The dipole moment μ_z of cis-nitrous acid from density matrices under an energy cap

cis-Nitrous acid, HONO, is a chain H–O–N–O′ with dihedral angle τ (0° is cis), with z pointing from O to N and H in the yz plane on the +y side. It has O–H = 0.99 Å, O–N = 1.37 Å, O′–N = 1.18 Å, ∠HON = 106°, ∠O′NO = 114° and τ = 0°. Ĥ is the Coulomb Hamiltonian of 8 electrons (16 more are frozen) in 8 orbitals: 1a″² 9a′² 2a″² 10a′² of Hartree–Fock (RHF) in cc-pVDZ, and the 4 virtual combinations closest to the STO-3G space. Its rounded integrals define a finite-basis problem, not the continuum one. Energies are in mEh, with totals counted from E(RHF) = −204.660 Eh. The Fock levels are 1a″ −690 (38% on N), 9a′ −604 (51% on O), 2a″ −526 (63% on O), 10a′ −466 (52% on O′), 3a″ 151 (58% on N), 11a′ 451 (39% on N), 12a′ 497 (42% on H) and 13a′ 781 (52% on N). Percentages are uncertified weights of orbitals on atoms and, below, of vectors in excitations i → a of the RHF determinant (only the largest are listed).

ψ is the lowest of 900 ¹A′ states (in Cs), and A is the dipole moment μ_z, Σqz over all charges q, about the centre of nuclear charge (in D). Operators are projected on these states. Enclose ⟨A⟩ in ψ by semidefinite programs over the 583 elements of the one- and two-electron density matrices, given the electron number N, the spin S and an upper bound U on the energy. Bounds are rounded outwards. Widths are taken from the printed bounds; other table entries, intermediate steps and diagnostics use unrounded values.

The one-electron matrix of A has the rounded eigenvalues −4.03, −3.65, −2.49, −1.78, 1.42, 2.55, 4.8, 5.99, and the frozen electrons add −3.05. Filling the unrounded ones from either end with 4 pairs gives A₋ = −27 ≤ A ≤ A₊ = 26.5. Shell by shell, RHF gives −3.048 (frozen electrons) − 2×0.398 (1a″) + 2×1.707 (9a′) + 2×1.528 (2a″) − 2×1.864 (10a′) ≈ −1.10. Every state has ⟨O†O⟩ ≥ 0 for O ~ aa (D), a†a† (Q) and a†a (G), and ⟨O†O + OO†⟩ ≥ 0 for aaa (T1) and a†aa (T2). For O ~ a†a that keep its spin and spatial symmetry, the eigenstate ψ also obeys 13 Brillouin equations ⟨[Ĥ, O]⟩ = 0 (B) and, being the lowest, stability, ⟨[O†, [Ĥ, O]]⟩ ≥ 0 (St). So ⟨A⟩ lies between the extremes of A over all density matrices that pass these tests and have ⟨Ĥ⟩ ≤ U; no gap is needed. With U = −70.56, from full CI, verified dual solutions give these intervals, whose widths are in units of 0.0802, the distance from RHF's −1.1012 to the uncertified true −1.0210:
conditions | largest block | seconds | energy ≥ | ⟨A⟩ | width
D and occupations ≤ 2 | 21 | 0.41 | −3253 | [−18.8, 16.7] | 440
DQ | 21 | 0.47 | −1277 | [−8.8, 7.4] | 200
DQG | 34 | 1.2 | −81 | [−2.2, 0.1] | 29
DQG + B | 34 | 1.0 | −81 | [−1.53, −0.65] | 11
DQG + T1 + T2 | 260 | 43 | −71.01 | [−1.26, −0.79] | 5.9
DQG + T1 + T2 + B | 260 | 36 | −71.01 | [−1.11, −0.94] | 2.1

B removes 62% of the DQG width. It cannot raise the energy bound, since the relaxed set is closed under orbital rotations. T1 and T2 take the distance from that bound to U from 10.44 to 0.45, for which a square-root law predicts a width of 2.3×√(0.45/10.44) ≈ 0.48; it is 0.47. Keeping occupations between 0 and 2, DQG + B gives [−1.7, −0.5] without D, [−2.1, −0.5] without Q and [−7.9, 6.4] without G.

On states of this N and S, with the squares O†O sorted by O's spin, the DQG certificates read, with rounded multipliers, A + 2.2 ⪰ 0.0560(U − Ĥ) + squares, whose mean in ψ includes 65% from singlet G, 13% from triplet G and 9.6% from singlet D; and 0.1 − A ⪰ 0.0529(U − Ĥ) + squares, whose mean in ψ includes 69% from singlet G, 12% from triplet G and 8.1% from singlet D. DQG's extreme one-electron density matrices (uncertified) differ most in:
element | of A | at the minimum | in ψ | at the maximum
2a″–3a″ | 1.98 | −0.162 | −0.022 | 0.061
10a′–11a′ | 2.31 | −0.011 | 0.048 | 0.154
9a′–12a′ | 0.88 | −0.043 | −0.003 | 0.049
1a″–3a″ | 0.15 | −0.122 | −0.069 | −0.046
The minimum has |⟨[Ĥ, O]⟩| = 170 for the rotation of 2a″ into 3a″, and a violated doublet T2 condition, led by a†(1a″) a(2a″) a(3a″). The maximum has |⟨[Ĥ, O]⟩| = 190 for the rotation of 10a′ into 11a′, and a violated doublet T2 condition, led by a†(2a″) a(2a″) a(3a″).

Looser caps give these intervals, beside the extremes over genuine states under the same cap:
cap U | all ¹A′ states (uncertified) | DQG | DQG + B | DQG + B + St
none | – | [−27.0, 26.5] | [−26.0, 23.1] | [−11.3, 11.7]
0 (RHF) | [−4.1, 1.8] | [−4.4, 2.1] | [−2.8, 0.3] | [−2.8, 0.3]
−67.6 (CISD) | [−1.6, −0.4] | [−2.4, 0.2] | [−1.7, −0.6] | [−1.7, −0.6]
−70.56 (full CI) | [−1.053, −0.989] | [−2.2, 0.1] | [−1.53, −0.65] | [−1.53, −0.65]

Under the RHF cap, DQG + B gives a narrower interval than perfect knowledge of which density matrices belong to states would. With no cap, B and St leave 43% of DQG's interval, and B alone 92%. ⟨A⟩ is negative, as DQG + B is the first to prove.